4-state Potts model on the checkerboard lattice, with J₁, J₂, J₂′, J₃ and J₄

The infinite checkerboard lattice consists of the integer points (x, y) with x + y odd, with metric R² = x² + y². Only symmetries that also keep the grid of points with x and y both even count. Each site has one of 4 colours s, and H = Σ J δ(sᵢ, sⱼ), counting each pair once, with couplings labelled by symmetry class.

class | R² | example | pairs per site
1 | 2 | (1,0) to (0,1) | 2
2 | 4 | (−1,0) to (1,0) | 1
2′ | 4 | (0,1) to (2,1) | 1
3 | 8 | (−1,0) to (1,2) | 2
4 | 10 | (3,0) to (0,1) | 4

Bound the ground-state energy per site, E₀, for (J₁, J₂, J₂′, J₃, J₄) = (10, −2, 6, −4, −3), (−3, −1, 2, 1, 1), (3, −1, −1, 1, −1), (3, −1, 1, 1, −1), (12, 9, −1, 4, −4) and (−4, 2, −1, 3, 4).

With spatial averages P = ⟨δ(sᵢ, sⱼ)⟩, the energy per site is E = 2J₁P₁ + J₂P₂ + J₂′P₂′ + 2J₃P₃ + 4J₄P₄. An inequality that holds in every state of a small cluster can be averaged over all the cluster's symmetry images. That makes it a linear constraint on these moments in any configuration, periodic or not. Below, a, b, c, … are the values on a cluster's sites, in order, and brackets give the classes of their pairs. Each step adds a constraint that the last optimum violates, and minimizes E again. The steps were picked from a wider search, with the final certificate known.

For (10, −2, 6, −4, −3), E = 20P₁ − 2P₂ + 6P₂′ − 8P₃ − 12P₄. Term by term, E ≥ −22 at the moments (P₁, P₂, P₂′, P₃, P₄) = (0, 1, 0, 1, 1).
On the right triangle a (−2,−1), b (1,0), c (0,1) [bc in class 1; ac in 3; ab in 4], weights −1, 1, 1 give ⟨Σ N²⟩ = 3 + 2P₁ − 2P₃ − 2P₄ ≥ 1, or L₁ = 1 + P₁ − P₃ − P₄ ≥ 0. Here N is the total weight of the sites of one colour, and 4 integers with a given sum have the least Σ N² when as equal as possible. It was −1 at the last optimum; now linear programming gives E ≥ −14 at (0, 1, 0, 0, 1).
On the triangle a (1,0), b (−2,1), c (1,2) [ac in 2′; ab, bc in 4], weights 1, −1, 1 give ⟨Σ N²⟩ = 3 + 2P₂′ − 4P₄ ≥ 1, or L₂ = 1 + P₂′ − 2P₄ ≥ 0. It was −1; now E ≥ −12 at (0, 1, 0, 1/2, 1/2).
On (−1,0), (1,0), (1,2) [ab in 2; bc in 2′; ac in 3], weights −1, 1, 1 give ⟨Σ N²⟩ = 3 − 2P₂ + 2P₂′ − 2P₃ ≥ 1, or L₃ = 1 − P₂ + P₂′ − P₃ ≥ 0. It was −1/2; now E ≥ −11 at (0, 1/2, 0, 1/2, 1/2).
On a (1,0), b (3,0), c (0,1), d (1,2) [ac, cd in 1; ab in 2; ad in 2′; bd in 3; bc in 4], weights 1, −1, 1, 1 give ⟨Σ N²⟩ = 4 + 4P₁ − 2P₂ + 2P₂′ − 2P₃ − 2P₄ ≥ 1+1, or L₄ = 1 + 2P₁ − P₂ + P₂′ − P₃ − P₄ ≥ 0. It was −1/2; now E ≥ −10 at (0, 0, 0, 1/2, 1/2).
The certificate is E + 10 = 6L₁ + 2L₂ + 2L₄ + 10P₁ + 2P₂′, in which no term is negative. From above, a search of periodic cells suggests colour 1 where 3x + y ≡ 1 mod 8; colour 2 for 3; colour 3 for 7; otherwise colour 4 (8-site cell). Per cell 0 of 16, 0 of 8, 0 of 8, 8 of 16 and 16 of 32 pairs are alike, which matches the optimum, so E₀ = −10.
Relative to the ordering energy (a uniformly random configuration’s energy minus this one’s), 1 + 10 = 11, the gap went 109%, 36%, 18%, 9.1%, 0, and dropping one constraint reopens it to 36% (L₁), 18% (L₂) or 9.1% (L₄). For general couplings the multipliers are J₂ − 2J₃ on L₁, J₃ − 2J₄ on L₂, −J₂ on L₄, 2J₁ + J₂ + 2J₃ on P₁ and J₂ + J₂′ − J₃ + 2J₄ on P₂′. Varying J₂ alone, the proof holds for −4 ≤ J₂ ≤ 0.

For (−3, −1, 2, 1, 1), E = −6P₁ − P₂ + 2P₂′ + 2P₃ + 4P₄. With L₁ to L₄, E ≥ −7 at (1, 1, 0, 0, 0).
On (0,−1), (1,0), (2,1) [ab, bc in 1; ac in 3], weights 1, −1, 1 give ⟨Σ N²⟩ = 3 − 4P₁ + 2P₃ ≥ 1, or L₅ = 1 − 2P₁ + P₃ ≥ 0. It was −1; now E ≥ −4 at (1, 0, 0, 1, 0).
On (1,0), (0,1), (2,1) [ab, ac in 1; bc in 2′], weights −1, 1, 1 give ⟨Σ N²⟩ = 3 − 4P₁ + 2P₂′ ≥ 1, or L₆ = 1 − 2P₁ + P₂′ ≥ 0. It was −1, but (1/2, 1, 0, 0, 0) still reaches −4.
On (1,0), (3,0), (0,1) [ac in 1; ab in 2; bc in 4], weights −1, 1, 1 give ⟨Σ N²⟩ = 3 − 2P₁ − 2P₂ + 2P₄ ≥ 1, or L₇ = 1 − P₁ − P₂ + P₄ ≥ 0. It was −1/2; now E ≥ −7/2 at (1/2, 1/2, 0, 0, 0).
The certificate is E + 7/2 = 2L₅ + (1/2)L₆ + L₇ + (3/2)P₂′ + 3P₄. Take colour 1 at (0,−1), (−1,0), (1,0), (0,1); colour 2 at (2,1), (1,2), (3,2), (2,3); colour 3 at (3,0), (0,3), (1,4), (0,5); otherwise colour 4, with periods (4,4), (4,−4) (16-site 2√2×2√2 cell). Per cell 16 of 32, 8 of 16, 0 of 16, 0 of 32 and 0 of 64 pairs are alike, which matches the optimum, so E₀ = −7/2.
Relative to the ordering energy, 1/4 + 7/2 = 15/4, the gap went 93%, 13%, 13%, 0, and dropping one constraint reopens it to 13% (L₅), 13% (L₆) or 13% (L₇). As P₃ = L₅ − L₆ + P₂′, and P₃ ≥ 0 always, any configuration within ε of E₀ has 0 ≤ P₃ ≤ (2/3)ε.

For (3, −1, −1, 1, −1), E = 6P₁ − P₂ − P₂′ + 2P₃ − 4P₄. With L₁ to L₇, E ≥ −6 at (0, 1, 1, 0, 1).
On (0,−1), (3,0), (1,2) [bc in 3; ab, ac in 4], weights −1, 1, 1 give ⟨Σ N²⟩ = 3 + 2P₃ − 4P₄ ≥ 1, or L₈ = 1 + P₃ − 2P₄ ≥ 0. It was −1; now E ≥ −4 at (0, 1, 1, 0, 1/2).
On the sites of L₇, weights 1, −1, 1 give ⟨Σ N²⟩ = 3 + 2P₁ − 2P₂ − 2P₄ ≥ 1, or L₉ = 1 + P₁ − P₂ − P₄ ≥ 0. It was −1/2; now E ≥ −7/2 at (0, 1/2, 1, 0, 1/2).
On (1,0), (−2,1), (0,1) [ac in 1; bc in 2′; ab in 4], weights 1, −1, 1 give ⟨Σ N²⟩ = 3 + 2P₁ − 2P₂′ − 2P₄ ≥ 1, or L₁₀ = 1 + P₁ − P₂′ − P₄ ≥ 0. It was −1/2; now E ≥ −3 at (0, 1/2, 1/2, 0, 1/2).
The certificate is E + 3 = L₈ + L₉ + L₁₀ + 4P₁ + P₃. Take colour 1 where y ≡ 0 mod 3; colour 2 for 1; otherwise colour 3 (6-site cell). Per cell 0 of 12, 3 of 6, 3 of 6, 0 of 12 and 12 of 24 pairs are alike, which matches the optimum, so E₀ = −3.
Relative to the ordering energy, 1/2 + 3 = 7/2, the gap went 86%, 29%, 14%, 0, and dropping one constraint reopens it to 9.5% (L₈), 14% (L₉) or 14% (L₁₀). The simpler choice of colour 1 where y ≡ 1 mod 4; colour 2 for 3; colour 3 for 2; otherwise colour 4 (4-site cell) has moments (0, 1/2, 1/2, 0, 0), so the certificate's nonzero terms are L₈ = 1, L₉ = 1/2 and L₁₀ = 1/2, and it lies 1 + 1/2 + 1/2 = 2 above the lower bound.

For (3, −1, 1, 1, −1), E = 6P₁ − P₂ + P₂′ + 2P₃ − 4P₄. With L₁ to L₁₀, E ≥ −5/2 at (0, 1/2, 0, 0, 1/2).
The certificate is E + 5/2 = L₂ + (1/2)L₈ + L₉ + 5P₁ + (3/2)P₃. Take colour 1 at (0,−1), (3,0), (0,1), (1,4); colour 2 at (−1,0), (1,0), (0,3), (0,5); colour 3 at (1,−2), (2,1), (−1,2), (2,3); otherwise colour 4, with periods (4,4), (4,−4) (16-site 2√2×2√2 cell). Per cell 0 of 32, 8 of 16, 0 of 16, 0 of 32 and 32 of 64 pairs are alike, which matches the optimum, so E₀ = −5/2.
Relative to the ordering energy, 1 + 5/2 = 7/2, dropping one constraint reopens the gap to 4.8% (L₈). Dropping just L₂ or L₉ costs nothing. For general couplings the multipliers are J₂′ on L₂, (J₂ − 2J₂′ − 4J₄)/2 on L₈, −J₂ on L₉, 2J₁ + J₂ on P₁ and (2J₂′ + 4J₃ + 4J₄ − J₂)/2 on P₃. Varying J₄ alone, the proof holds for −7/4 ≤ J₄ ≤ −3/4.

For (12, 9, −1, 4, −4), E = 24P₁ + 9P₂ − P₂′ + 8P₃ − 16P₄. With L₁ to L₁₀, E ≥ −17/2 at (0, 0, 1/2, 0, 1/2).
The certificate is E + 17/2 = (15/2)L₈ + L₁₀ + 23P₁ + 9P₂ + (1/2)P₃. Take colour 1 at (1,−2), (0,1), (2,1), (1,4); colour 2 at (1,0), (−2,1), (1,2), (0,5); colour 3 at (0,−1), (3,0), (−1,2), (2,3); otherwise colour 4, with periods (4,4), (4,−4) (16-site 2√2×2√2 cell). Per cell 0 of 32, 0 of 16, 8 of 16, 0 of 32 and 32 of 64 pairs are alike, which matches the optimum, so E₀ = −17/2.
Relative to the ordering energy, 6 + 17/2 = 29/2, dropping one constraint reopens the gap to 17% (L₈) or 3.4% (L₁₀). The simpler choice of colour 1 where 2x − y ≡ 0, 2, 7 mod 12; colour 2 for 4, 9, 11; colour 3 for 1, 6, 8; otherwise colour 4 (12-site cell) has moments (0, 1/6, 1/6, 1/6, 1/2), so the certificate's nonzero terms are L₈ = 1/6, L₁₀ = 1/3, P₂ = 1/6 and P₃ = 1/6, and it lies (15/2)·(1/6) + 1/3 + 9·(1/6) + (1/2)·(1/6) = 19/6 above the lower bound.

For (−4, 2, −1, 3, 4), E = −8P₁ + 2P₂ − P₂′ + 6P₃ + 16P₄. With L₁ to L₁₀, E ≥ −5 at (1/2, 0, 1, 0, 0).
On the sites of L₁₀, weights 1, 1, −1 give ⟨Σ N²⟩ = 3 − 2P₁ − 2P₂′ + 2P₄ ≥ 1, or L₁₁ = 1 − P₁ − P₂′ + P₄ ≥ 0. It was −1/2; now E ≥ −9/2 at (1/2, 0, 1/2, 0, 0).
The certificate is E + 9/2 = (7/2)L₅ + L₁₁ + 2P₂ + (5/2)P₃ + 15P₄. Take colour 1 at (1,0), (0,1), (2,1), (1,2); colour 2 at (2,−1), (3,0), (−1,2), (0,3); colour 3 at (0,−1), (−1,0), (3,2), (2,3); otherwise colour 4, with periods (4,4), (4,−4) (16-site 2√2×2√2 cell). Per cell 16 of 32, 0 of 16, 8 of 16, 0 of 32 and 0 of 64 pairs are alike, which matches the optimum, so E₀ = −9/2.
Relative to the ordering energy, 15/4 + 9/2 = 33/4, the gap went 6.1%, 0, and dropping one constraint reopens it to 14% (L₅) or 6.1% (L₁₁). As P₁ = 1/2 − (1/2)L₅ + (1/2)P₃, any configuration within ε of E₀ has 1/2 − (1/7)ε ≤ P₁ ≤ 1/2 + (1/5)ε.

The searches whose results were kept took 0.3 s.